Is there a gap in a qubit chain with the move 001 ↔ 010?

Each site of an infinite chain has the states |0⟩, |1⟩, and H = Σhᵢ, where hᵢ acts on 3 consecutive sites as P₁ + (1/2)P₂, with orthogonal projectors on
P₁: 2|001⟩ − |010⟩
P₂: |110⟩
Bound Δ, the infimum of the positive spectrum over all finite defects and domain walls between zero-energy states.

All bounds are rounded outwards (lower ones down, upper ones up). The percentage width comes from the printed bounds, as does the percentage after “at least”, which is rounded down.

The moves conserve the count N(1). Up to period 3, the repeating patterns on which no term acts are 0 and 1.

Upper bounds. H maps a finite defect in such patterns only to other shapes and positions of it, and any positive level among these is at least Δ (z is the Bloch phase per step, tried at ±1). A search of hundreds of defects for low levels gave these examples:
- …111 00111 000… and …111 01011 000… form a closed class, which stays in place. On it 5H = [[9,−2], [−2,6]]. Here the lowest level is 1.
- …111 000… cannot move. On it H = 1/2.
- …000 1 000… only hops, in steps of 1. On it 5H = 5 − 2z − 2z⁻¹. At z = 1 this is 1/5.

On 4 sites, h₁+h₂ splits the strings on which it acts into connected classes:
0001 0010 0100: [[4,−2,0], [−2,5,−2], [0,−2,1]]/5, eigenvalues 0, 3/5, 7/5
0011 0101 (and 1 more with this spectrum): [[4,−2], [−2,1]]/5, eigenvalues 0, 1
0110 (and 3 more with this spectrum): 1/2

On 5 sites, h₁+h₂+h₃ has these classes:
00001 00010 00100 01000: [[4,−2,0,0], [−2,5,−2,0], [0,−2,5,−2], [0,0,−2,1]]/5, characteristic polynomial x(x − 1)(25x² − 50x + 17), eigenvalues 0, (5 − 2√2)/5, 1, (5 + 2√2)/5
00011 00101 00110 01001 01010: [[8,−4,0,0,0], [−4,10,0,−4,0], [0,0,13,0,−4], [0,−4,0,10,−4], [0,0,−4,−4,4]]/10, characteristic polynomial 1250x⁵ − 5625x⁴ + 9050x³ − 6125x² + 1518x − 64, eigenvalues 0.0524, 0.436, 0.977, 1.42, …
00111 01011 (and 1 more with this spectrum): [[4,−2], [−2,1]]/5, eigenvalues 0, 1
01100 (and 8 more with this spectrum): 1/2
10001 10010 10100: [[4,−2,0], [−2,5,−2], [0,−2,1]]/5, eigenvalues 0, 3/5, 7/5
11001 11010: [[13,−4], [−4,7]]/10, eigenvalues 1/2, 3/2

Lower bounds. Let εₘ be the least nonzero level of m consecutive terms with open ends. Terms more than 2 apart commute, so their products are ≥ 0, and ‖h‖ ≤ 1. Squaring the block and adding its translates, as Knabe did, then gives Δ ≥ (mεₘ − 2²)/(m − 2), which no length below makes positive. More flexibly, a semidefinite program makes Σᵢⱼhᵢhⱼ/(m − |i − j|) − γΣhᵢ/m + Y⊗1 − 1⊗Y ≥ 0 on the block, where Y acts on the excited states of m − 1 terms, within each class of strings that they connect. Over all translates Y cancels and only distant products are missing, so H² ≥ γH and Δ ≥ γ.
m | largest matrix | εₘ ≥ | in the class of | unknowns in Y | γ | seconds
3 | 5 | 0.0524 | 00011 | 9 | fails (≈ −0.28) | 0.03
4 | 9 | 0.0524 | 000111 | 38 | fails (≈ −0.18) | 0.06
5 | 14 | 0.0524 | 0001111 | 127 | 0.199999 | 0.3
6 | 28 | 0.0521 | 00000011 | – | not run | 0.06
7 | 48 | 0.0521 | 000000011 | – | not run | 0.1
8 | 90 | 0.0520 | 0000000011 | – | not run | 0.2
9 | 165 | 0.0520 | 00000000011 | – | not run | 0.3

What mattered at m = 5. Each version of that inequality is limited by a worst block state (uncertified), whose products at distance 0, 1, … add up to about the best γ, in units of its energy. With Y = 0 it has 20, 20, 30, 30, ≈0% of its energy on successive terms (averaged over degenerate states), whereas Y forces equal shares.
version | % of its energy in the leading parts of h | products by distance | γ
Y = 0 | P₂: 56, P₁: 44 | 0.722, −0.005, −1.094, ≈0, ≈0 | none
no products beyond distance 2 | P₂: 51, P₁: 49 | 0.743, −0.053, −0.560 | 0.130
full | P₁: 100 | 1.000, −0.800, ≈0, ≈0, ≈0 | 0.199999

So 0.199999 ≤ Δ ≤ 1/5, a width of under 0.001% of the upper bound. The level ε₉ ≤ 0.0521, with 30, 2, 62, 5, 1, <1, ≈0, ≈0, ≈0% of its energy on successive terms, lies at least 73% below Δ: the ends put it inside the bulk gap.